Two bosons and an impurity in a one-dimensional trap

Two identical bosons A of mass 1 and an atom B of mass 6 move on a continuous line, each in a harmonic trap with ħ = ω = 1. Pairs repel by gδ(x − x′), with g(AA) = 1 and g(AB) = 5. E is the second level of even parity of the internal motion, without the centre of mass's ½.

Bounds are rounded outwards (lower ones down, upper ones up). Gaps come from the printed numbers.

In mass-scaled coordinates this is a plane oscillator, where a pair of reduced mass μ makes a δ line of strength γ = g√μ: 1√(1/2) = 0.70711 for AA and 5√(6/7) = 4.6291 for AB. Each ordering fills a wedge of angle φ, with cos²φ = (1/2) × (6/7)/1² = 3/7 (49.107°) for AAB and cos²φ = (6/7) × (6/7)/6² = 1/49 (81.787°) for ABA. Free levels are 1, 3, 3, 5, 5, 5, 7, 7, …, and hard cores on all three pairs give 1 + 180°/49.107° in AAB, so 3 ≤ E ≤ 4.666.

In the free states with (2, 0) and (0, 2) quanta along and across AA, √π V = 0.70711 × [[1, 0], [0, 1/2]] + 2 × 4.6291 × [[17/49, 18/49], [18/49, 41/98]] ≈ [[3.919, 3.401], [3.401, 4.227]], with eigenvalues 0.669 and 7.477, so first order estimates 3 + 0.669/√π = 3.377.

Weinstein weakens each line by letting it act on only n Hermite modes. With G their free resolvent, each negative eigenvalue of 1/γ + G(ε) is a level lifted above ε. Take ε = 3.09 and the mode exp(−x²/2), which leaves 2.59 for the motion across. On one line G = Γ(−1.045)/2Γ(−0.545) = −3.0607. Between lines √π G = Σⱼ C(2j, j) 4⁻ʲ cos²ʲφ/(2j + 1 − ε):
AA and AB: −1/2.09 − (3/14)/0.09 + (27/392)/1.91 + (135/5488)/3.91 + 0.00922/5.91 + …, so the whole series gives G = −1.5881
AB and the other AB: −1/2.09 − (1/98)/0.09 + (3/19208)/1.91 + 2.66×10⁻⁶/3.91 + 4.74×10⁻⁸/5.91 + …, so G = −0.3339.
On AA and the normalized sum of the AB modes (whose coupling to AA gains √2), 1/γ + G = [[1.4142 − 3.0607, −2.2459], [−2.2459, 0.2160 − 3.0607 − 0.3339]], with eigenvalues −4.79 and −0.040. Of three free levels under 3.09, one can stay, so E ≥ 3.09. At 3.14, [[−0.517, −1.558], [−1.558, −2.020]] lifts one of three, too few.

Rayleigh–Ritz with polynomials in each wedge's polar coordinates gives upper bounds. Gaps are relative to the shift from 3, about 0.259.
n | trial functions | lower | upper | gap | time
1 | 6 | 3.09 | 3.90 | 313% | 60 ms
2 | 15 | 3.2578 | 3.2626 | 1.9% | 70 ms
4 | 45 | 3.25838 | 3.25857 | 0.073% | 80 ms
8 | 91 | 3.258505 | 3.258557 | 0.020% | 0.099 s
16 | 191 | 3.258539 | 3.258557 | 0.0069% | 0.24 s
32 | 305 | 3.2585506 | 3.2585561 | 0.0021% | 0.50 s
So 3.2585506 ≤ E ≤ 3.2585561. Eight modes give 3.064 without AA (whose trial ⟨V⟩ is 0.241) and 3.187 without AB (whose trial ⟨V⟩ is 0.005).

The same methods enclose the other low levels of this symmetry.
level | free | bounds (lower at n = 8) | all cores hard
lowest | 1 | [2.7922, 2.7938] | 1 + 180°/81.787° ≈ 3.201 in ABA
third | 3 | [4.6779, 4.6829] | 3 + 180°/81.787° ≈ 5.201 in ABA
fourth | 5 | [5.230036, 5.230121] | 3 + 180°/49.107° ≈ 6.665 in AAB
fifth | 5 | [6.428877, 6.428883] | 5 + 180°/81.787° ≈ 7.201 in ABA
sixth | 5 | [6.582, 6.594] | 1 + 540°/81.787° ≈ 7.603 in ABA

Scaling all couplings:
g(AA), g(AB) | lower at n = 16 | upper
0.1, 0.5 | 3.0351300 | 3.0351301
0.5, 2.5 | 3.1425180 | 3.1425186
2, 10 | 3.526505 | 3.526566
10, 50 | 4.3101769 | 4.3101789